Two-dimensional CO¹³⁺ at a bond length of 1.5, odd in x: a lower bound from the local energy, built term by term

An electron moves in the xz plane around two fixed nuclei on the z axis: A, of charge 8, at z = −0.75, and B, of charge 6, at z = 0.75. Its distances are a from A and b from B. E is the lowest level that is odd in x. In atomic units, without the constant Coulomb energy between A and B,
  H = −∇²/2 + V, with V = −8/a − 6/b.
A large variational calculation gives E ≈ −18.2145 (computed), and the continuum for this symmetry starts at 0. The task is to prove a lower bound without a basis set.

Use the elliptic coordinates λ = 2(a + b)/3 and μ = 2(a − b)/3, and let p = λ² − μ², so that λ ≥ 1, −1 ≤ μ ≤ 1 and V = 8μ/(3p) − 56λ/(3p). The lowest state is unique and has no nodes beyond those that its symmetry forces, so it is χ times a function of λ and μ, where χ = x. As ∇²χ = 0, ∇²(χf) = χΔf, where Δf = ∇²f + 2∇χ·∇f/χ. Then
  |∇λ|² = 16(λ² − 1)/(9p), |∇μ|² = 16(1 − μ²)/(9p), ∇λ·∇μ = 0, Δλ = 16λ/(3p), Δμ = −16μ/(3p).

The local energy of φ = χ exp(−S) is
  W = Hφ/φ = V + ΔS/2 − |∇S|²/2.
For any state ψ of this form, integration by parts gives ⟨ψ|H − W|ψ⟩ = ∫|∇ψ − ψ∇φ/φ|²/2 ≥ 0, so E ≥ inf W (Barta's inequality). Here S must be finite inside the region. It may have cusps, but no kink across a line, which would add a delta function to W. W is concave in the coefficients of S, so optimizing them is a convex problem with one constraint for each configuration, and only a few constraints are active. Adding a multiple of f to S changes W at the rate Δf/2 − ∇S·∇f. It can raise the best bound by at most its coefficient times the sum of these rates, weighted by the active constraints' Lagrange multipliers. Limits are for ε → 0⁺. Where W diverges, the constraint is that its leading coefficient is not negative, and the rates are those of that coefficient. The rates use the printed coefficients. Multipliers and optimized values are only computed. The multipliers add up to 1, apart from those where W diverges, and negligible ones are left out. “Proved” means that W ≥ the bound, with its denominators cleared, was verified rigorously for all configurations by Bernstein subdivision. Proved bounds are rounded down, and the gaps and their percentages come from the bounds and E as printed.

Start with S = αλ + βμ, for which
  W = −8α²(λ² − 1)/(9p) − 8β²(1 − μ²)/(9p) + 8(α − 7)λ/(3p) + 8(1 − β)μ/(3p).
With β = 1 and α = 7, E ≥ −44 is proved, which leaves a gap of 26 to the computed E.
At the optimum, the active constraints are:
  (1) λ = 1.5, μ = 1 (on the axis, 0.38 from B): W = −8α²/9 + 3.2α − 32β/15 − 304/15, multiplier 1
  (2) λ = 1, μ = ε − 1 (at A): εW → 4α/3 + 4β/3 − 32/3, multiplier 4.3
  (3) λ = 1 + ε, μ = 1 (at B): εW → 4α/3 − 4β/3 − 8, multiplier 2.7
Constraint (1) lies on μ = 1, where
  W = −8α²/9 + 8(1 − β)/(3(λ² − 1)) + 8(α − 7)λ/(3(λ² − 1)).

Each new term comes from a scan of simple ones, with constants sized from the variational wave function. Every candidate in turn is added, with all the coefficients roughly optimized, and one is picked by how much of the gap it closes, with a penalty for a long Δf. The other candidates shown are sampled afterwards, favouring those that gain, but leaving out any that beat it or nearly tie. Pairs of the candidates shown are tried too, though some may be skipped. A pair is kept only if it looks clearly better than those tried that include the term picked and have no tiny coefficient. The search also tries dropping a term that it added earlier, or changing any constant in it. These tries are reported only when they are adopted.

Round 1. About 40 candidates are tried for a term γf, including these:
  f = 1/(3 − μ), Δf = (32(1 − μ²)/(3 − μ)³ − 48μ/(3 − μ)²)/(9p).
  f = μ², Δf = 32(1 − 4μ²)/(9p).
  f = 1/(1.5 − μ), Δf = (32(1 − μ²)/(1.5 − μ)³ − 48μ/(1.5 − μ)²)/(9p).
  f = μ⁶, Δf = 32(5μ⁴ − 8μ⁶)/(3p).
  f = 1/(2 + μ), Δf = (48μ/(2 + μ)² + 32(1 − μ²)/(2 + μ)³)/(9p).
  f = ln(λ), Δf = 16(1/λ² + 2)/(9p).
  f = μ²/(2 + μ²), Δf = −64(11μ² − 2)/(9(2 + μ²)³(λ² − μ²)).
With all the coefficients optimized again:
  f | rates at (1), (2), (3) | weighted sum | best γ | bound
  1/(3 − μ) | −0.53, 0.083, −0.33 | −1.1 | −32 | −18.6
  μ² | −4.3, −2.7, −2.7 | −23 | −1.5 | −19.3
  1/(1.5 − μ) | −8.5, 0.21, −5.3 | −22 | −2.9 | −20.4
  μ⁶ | −13, −8, −8 | −69 | −0.63 | −22.3
  1/(2 + μ) | 0.24, −1.3, 0.15 | −4.9 | −7.5 | −22.0
  ln(λ) | −6.6, 1.3, 1.3 | 2.5 | no gain (meaning under about 1% of what is left to gain)
  μ²/(2 + μ²) | −0.95, −0.59, −0.59 | −5.1 | −6.3 | −19.0
Keep 1/(3 − μ), so that S = αλ + βμ + γ/(3 − μ).
With γ = −32.5, β = 6 and α = 4.16, E ≥ −18.61 is proved, which leaves a gap of 0.40.
At the optimum, the active constraints are:
  (1) λ = 1.196, μ = −0.83 (0.27 from A): multiplier 0.97
  (2) λ = 1.2, μ = 0.9 (0.23 from B): multiplier 0.03

Round 2. About 35 candidates are tried for a term δf, including these:
  f = μ⁵, Δf = 80(4μ³ − 7μ⁵)/(9p).
  f = ln(1 + λ² − μ²), Δf = (64(λ² − μ² − λ⁴ + μ⁴)/(1 + λ² − μ²)² − 64(1 − 2λ² − 2μ²)/(1 + λ² − μ²))/(9p).
  f = λμ, Δf = 0.
  f = μ²/(0.2 + μ²), Δf = −160(19μ² − 1)/(9(1 + 5μ²)³(λ² − μ²)).
  f = μ²/(0.5 + μ²), Δf = −64(10μ² − 1)/(9(1 + 2μ²)³(λ² − μ²)).
With all the coefficients optimized again:
  f | rates at (1), (2) | weighted sum | best δ | bound
  μ⁵ | −3.9, −6.2 | −4.0 | −0.045 | −18.44
  ln(1 + λ² − μ²) | −0.98, 2.0 | −0.89 | −0.10 | −18.52
  λμ | 0.19, −3.8 | 0.070 | no gain
  μ²/(0.2 + μ²) | −0.46, −1.3 | −0.49 | −0.30 | −18.46
  μ²/(0.5 + μ²) | −0.44, −1.8 | −0.48 | −0.56 | −18.36
Keep μ²/(0.5 + μ²), so that S = αλ + βμ + γ/(3 − μ) + δμ²/(0.5 + μ²).
With δ = −0.57, γ = −29, β = 5.49 and α = 4.13, E ≥ −18.36 is proved, which leaves a gap of 0.15.
At the optimum, the active constraints are:
  (1) λ = 1.198, μ = −0.86 (0.25 from A): multiplier 0.797
  (2) λ = 1.2, μ = −0.4 (0.60 from A): multiplier 0.2
  (3) λ = 1.2, μ = 0.94 (0.20 from B): multiplier 0.003

Round 3. Try other constants in the term 1/(3 − μ), written as 1/(1 + k − μ):
  k = 0.3: −20.534
  k = 1: −18.333
  k = 5: −18.408
Keep k = 1, so that S = αλ + βμ + γ/(2 − μ) + δμ²/(0.5 + μ²).
With δ = −0.3, γ = −8.2, β = 4.703 and α = 4.13, E ≥ −18.335 is proved, which leaves a gap of 0.12.
At the optimum, the active constraints are:
  (1) λ = 1.198, μ = −0.87 (0.25 from A): multiplier 0.773
  (2) λ = 1.197, μ = −0.43 (0.58 from A): multiplier 0.22
  (3) λ = 1.198, μ = 0.83 (0.28 from B): multiplier 0.007

Round 4. About 35 candidates are tried for a term ηf, including these:
  f = ln(0.3 + λ² − μ²), Δf = (64(λ² − μ² − λ⁴ + μ⁴)/(0.3 + λ² − μ²)² − 64(1 − 2λ² − 2μ²)/(0.3 + λ² − μ²))/(9p).
  f = ln(1 + λ² − μ²).
  f = μ²/λ, Δf = 16(2/λ − 2μ²/λ³ − 9μ²/λ)/(9p).
  f = ln(2 + λ + μ), Δf = (48(λ − μ)/(2 + λ + μ) + 16(μ² − λ²)/(2 + λ + μ)²)/(9p).
  f = ln(0.5 + λ), Δf = (48λ/(0.5 + λ) − 16(λ² − 1)/(0.5 + λ)²)/(9p).
With all the coefficients optimized again:
  f | rates at (1), (2), (3) | weighted sum | best η | bound
  ln(0.3 + λ² − μ²) | −2.2, −3.1, −0.39 | −2.4 | −0.0057 | −18.320
  ln(1 + λ² − μ²) | −0.22, −1.9, 0.65 | −0.58 | −0.024 | −18.321
  μ²/λ | −0.35, 3.4, −1.6 | 0.47 | 0.050 | −18.315
  ln(2 + λ + μ) | 0.24, −1.3, −0.52 | −0.10 | −0.35 | −18.307
  ln(0.5 + λ) | −0.20, −0.10, −0.18 | −0.18 | −0.54 | −18.238
Keep ln(0.5 + λ), so that S = αλ + βμ + γ/(2 − μ) + δμ²/(0.5 + μ²) + η ln(0.5 + λ).
With η = −0.54, δ = −0.29, γ = −8.17, β = 4.695 and α = 4.451, E ≥ −18.239 is proved, which leaves a gap of 0.025.
At the optimum, the active constraints are:
  (1) λ = 1.304, μ = −0.87 (0.33 from A): multiplier 0.591
  (2) λ = 1.306, μ = −0.43 (0.66 from A): multiplier 0.27
  (3) λ = 1, μ = −0.87 (between A and B, 0.098 from A): multiplier 0.13
  (4) λ = 1.305, μ = 0.83 (0.36 from B): multiplier 0.009

Round 5. About 25 candidates are tried for a term ζf, including these:
  f = ln(0.2 + λ + μ), Δf = (48(λ − μ)/(0.2 + λ + μ) + 16(μ² − λ²)/(0.2 + λ + μ)²)/(9p).
  f = 1/(1.1 + μ), Δf = (48μ/(1.1 + μ)² + 32(1 − μ²)/(1.1 + μ)³)/(9p).
  f = μ/(0.5 + λ), Δf = (−48μ/(0.5 + λ) − 48λμ/(0.5 + λ)² + 32μ(λ² − 1)/(0.5 + λ)³)/(9p).
  f = ln(1.2 + μ), Δf = (16(μ² − 1)/(1.2 + μ)² − 48μ/(1.2 + μ))/(9p).
  f = μ²/λ.
  f = 1/(2 + μ).
With all the coefficients optimized again:
  f | rates at (1), (2), (3), (4) | weighted sum | best ζ | bound
  ln(0.2 + λ + μ) | −4.0, −4.3, 33, −1.5 | 0.75 | no gain
  1/(1.1 + μ) | 25, 9.1, 96, 0.45 | 30 | 0.000071 | −18.2361
  μ/(0.5 + λ) | −0.29, −1.7, 6.0, −0.17 | 0.15 | no gain
  ln(1.2 + μ) | −0.014, −4.3, −0.053, −0.75 | −1.2 | −0.0036 | −18.2342
  μ²/λ | 0.68, 2.7, −11, −0.29 | −0.30 | no gain
  1/(2 + μ) | −0.22, 1.3, −0.86, 0.20 | 0.11 | 0.044 | −18.2331
Keep 1/(2 + μ), so that S = αλ + βμ + γ/(2 − μ) + δμ²/(0.5 + μ²) + η ln(0.5 + λ) + ζ/(2 + μ).
With ζ = 0.044, η = −0.54, δ = −0.263, γ = −8.36, β = 4.766 and α = 4.45, E ≥ −18.2335 is proved, which leaves a gap of 0.019.

So far, S = 4.45λ + 4.766μ − 8.36/(2 − μ) − 0.263μ²/(0.5 + μ²) − 0.54 ln(0.5 + λ) + 0.044/(2 + μ)
gives E ≥ −18.2335. The gap is 0.074% of the first one, and 0.10% of the binding energy. Optimized, all the terms give −18.2331, and leaving out one that was added earlier would give:
  without 1/(2 − μ): −19.12
  without μ²/(0.5 + μ²): −18.294
  without ln(0.5 + λ): −18.328

The search went further. Those steps are left out, as each gained little or was not proved, but they did lead to a better bound. The best one proved is E ≥ −18.2292, which leaves a gap of 0.015, and comes from
  S = 4.4493λ + 4.8963μ − 8.74/(2 − μ) − 0.17μ²/(0.5 + μ²) − 0.54 ln(0.5 + λ) + 0.12/(2 + μ) − 0.06μ²/(0.2 + μ²) − 0.0006/(1.2 + μ).